Contact forces on a line: energy bounds for AABB and AAABB with masses 3 : 2

Particles on a continuous line, at zero total momentum, have H = Σpᵢ²/2mᵢ − Σgᵢⱼ δ(xᵢ − xⱼ), with ħ = 1, masses m_A = 3 and m_B = 2, and couplings g_AA = 1, g_AB = 2 and g_BB = 1. Like particles are bosons. Bound the bottom E of the spectrum of AABB and AAABB, and test its stability.

Bounds given as decimals are rounded outwards (lower ones down, upper ones up), and decimal values of ε down. Percentages come from the printed numbers.

Pairs. If the kinetic energy is shared out as Σaᵢⱼpᵢⱼ², with pᵢⱼ conjugate to xᵢ − xⱼ, each attractive pair contributes at least −g²/4a. With μ the reduced mass, the naive a = 1/[2μ(N − 1)], for N particles, drops the pairs' overall motion, and Hall and Post's a = (mᵢ + mⱼ)/(2μΣm) does not. Their optimized version also mixes spectators' momenta into each pᵢⱼ (particles are numbered alphabetically). Percentages are gaps to the best upper bound, relative to its size.
For AABB, the attractive pairs AA, AB and BB get a = (1/9, 5/36, 1/6) and E ≥ −9/4 + 4 × (−36/5) − 3/2 = −651/20 (90%), or a = (1/5, 5/24, 1/5) and E ≥ −5/4 + 4 × (−24/5) − 5/4 = −217/10 (27%). With p₁₂ = (p₁ − p₂)/2, p₁₃ = (p₁ − p₃)/2 + (1/32)p₂ + (7/64)p₄ and p₃₄ = (p₃ − p₄)/2, the shares can be a = (0.11787, 0.24514, 0.13588), rounded down, and E ≥ −20.28 (19%).
For AAABB, the attractive pairs AA, AB and BB get a = (1/12, 5/48, 1/8) and E ≥ 3 × (−3) + 6 × (−48/5) − 2 = −343/5 (111%), or a = (2/13, 25/156, 2/13) and E ≥ 3 × (−13/8) + 6 × (−156/25) − 13/8 = −2197/50 (35%). With p₁₂ = (p₁ − p₂)/2, p₁₄ = (p₁ − p₄)/2 + (1/66)(p₂ + p₃) + (5/66)p₅ and p₄₅ = (p₄ − p₅)/2, the shares can be a = (0.097486, 0.19897, 0.10423), rounded down, and E ≥ −40.25 (24%).

Orderings. Cut space into the orderings of the particles, and split each contact's g into shares y and y′ for the two orderings that meet there. In one ordering, give the particles numbers u that step up by y from left to right. Completing the squares |∂ᵢΨ + 2mᵢuᵢΨ|², with Σmu shifted to 0, absorbs those shares and leaves the energy ε = −2[Σmu² − (Σmu)²/Σm], so E ≥ min ε. One choice is y = g/2. Another is Barta's, 2mᵢuᵢ = −∂ᵢ ln ψ for ψ = exp(−Σκᵢⱼ|xᵢ − xⱼ|) with κ = μg, and then ε is ψ's local energy. Mirror images are counted together.
For AABB, κ = 3/2 (AA), 12/5 (AB) and 1 (BB).
ordering | ε for y = g/2 | 2mu from ψ | its ε
AABB | −241/20 | −63/10, −33/10, 19/5, 29/5 | −409/20
ABAB | −124/5 | −63/10, −1, 3/2, 29/5 | −313/20
ABBA | −77/4 | −63/10, −1, 1, 63/10 | −13.73
BAAB | −53/4 | −29/5, −3/2, 3/2, 29/5 | −17.57
Halving is limited by ABAB, where u = (0, 1, 2, 3) and E ≥ −2[32 − 14²/10] = −124/5 (45%). Barta's choice is limited by AABB, and gives E ≥ −409/20 (20%).
For AAABB, κ = 3/2 (AA), 12/5 (AB) and 1 (BB).
ordering | ε for y = g/2 | 2mu from ψ | its ε
AAABB | −266/13 | −39/5, −24/5, −9/5, 31/5, 41/5 | −2047/50
AABAB | −539/13 | −39/5, −24/5, 7/5, 3, 41/5 | −1639/50
AABBA | −434/13 | −39/5, −24/5, 7/5, 17/5, 39/5 | −55/2
ABAAB | −476/13 | −39/5, −17/5, 0, 3, 41/5 | −1567/50
ABABA | −56 | −39/5, −17/5, 0, 17/5, 39/5 | −1303/50
BAAAB | −21 | −41/5, −3, 0, 3, 41/5 | −1831/50
Halving is limited by ABABA, where u = (0, 1, 2, 3, 4) and E ≥ −2[80 − 26²/13] = −56 (73%). Barta's choice is limited by AAABB, and gives E ≥ −2047/50 (26%).

Best shares. Maximizing min ε, with y + y′ ≥ g at each contact, is a convex problem, whose solution is rounded here. The last column compares its multipliers with the orderings' probabilities in the best one-term trial state, each rounded so that they add up to 1. For AABB:
ordering | y | ε | probability
AABB | 0.5, 1.32, 0.5 | −17.15 | 0.314 / 0.291
ABAB | 0.818, 0.68, 1.072 | −17.16 | 0.343 / 0.353
ABBA | 0.928, 0.5, 0.928 | −17.16 | 0.140 / 0.155
BAAB | 1.182, 0.5, 1.182 | −17.16 | 0.203 / 0.201
So E ≥ −17.16, and with six decimals in y, E ≥ −17.154 (0.30%, 0.06 s).
For AAABB:
ordering | y | ε | probability
AAABB | 0.5, 0.5, 1.542, 0.5 | −32.60 | 0.191 / 0.183
AABAB | 0.5, 1.045, 0.458, 1.26 | −32.60 | 0.204 / 0.198
AABBA | 0.5, 1.157, 0.5, 0.74 | −32.61 | 0.173 / 0.189
ABAAB | 0.577, 0.955, 0.5, 1.346 | −32.60 | 0.217 / 0.215
ABABA | 0.654, 0.843, 0.843, 0.654 | −32.58 | 0.094 / 0.102
BAAAB | 1.423, 0.5, 0.5, 1.423 | −32.59 | 0.121 / 0.113
So E ≥ −32.61, and with six decimals in y, E ≥ −32.60 (0.49%, 0.06 s).

Upper bounds. The state exp(−Σ c × gap between neighbours) is continuous if each rate c depends only on the two groups that the gap separates, and an ordering then has weight Π1/c, as does its mirror image.
For AABB, ψ has c = 63/10 (A|ABB), 29/5 (B|AAB), 48/5 (AA|BB) and 73/10 (AB|AB), and the weighted mean of its unrounded ε gives E ≤ −17.02. Rates (6.5, 5.7, 9.2, 7.6) give −17.083, and a sum of six such terms gives −17.102 (1.5 s).
For AAABB, ψ has c = 39/5 (A|AABB), 41/5 (B|AAAB), 63/5 (AA|ABB), 56/5 (AB|AAB) and 72/5 (BB|AAA), and the weighted mean of its ε gives E ≤ −32.24. Rates (8.2, 7.8, 13, 12, 13) give −32.31, and a sum of six such terms gives −32.44 (2.7 s).

Result. The same method bounds the fragments, whose energies are the break-up thresholds. For AABB, −17.154 ≤ E ≤ −17.102. The thresholds obey E(AAB) ≥ −7.255, E(ABB) ≥ −6.645, E(AB) + E(AB) ≥ −4.800 and E(BB) + E(AA) ≥ −1.250, so AABB is stable by at least 9.8. For AAABB, −32.60 ≤ E ≤ −32.44. The thresholds obey E(AABB) ≥ −17.16, E(AAAB) ≥ −15.28, E(AAB) + E(AB) ≥ −9.66 and E(ABB) + E(AA) ≥ −7.40, and the rest are no lower than the last, so AAABB is stable by at least 15.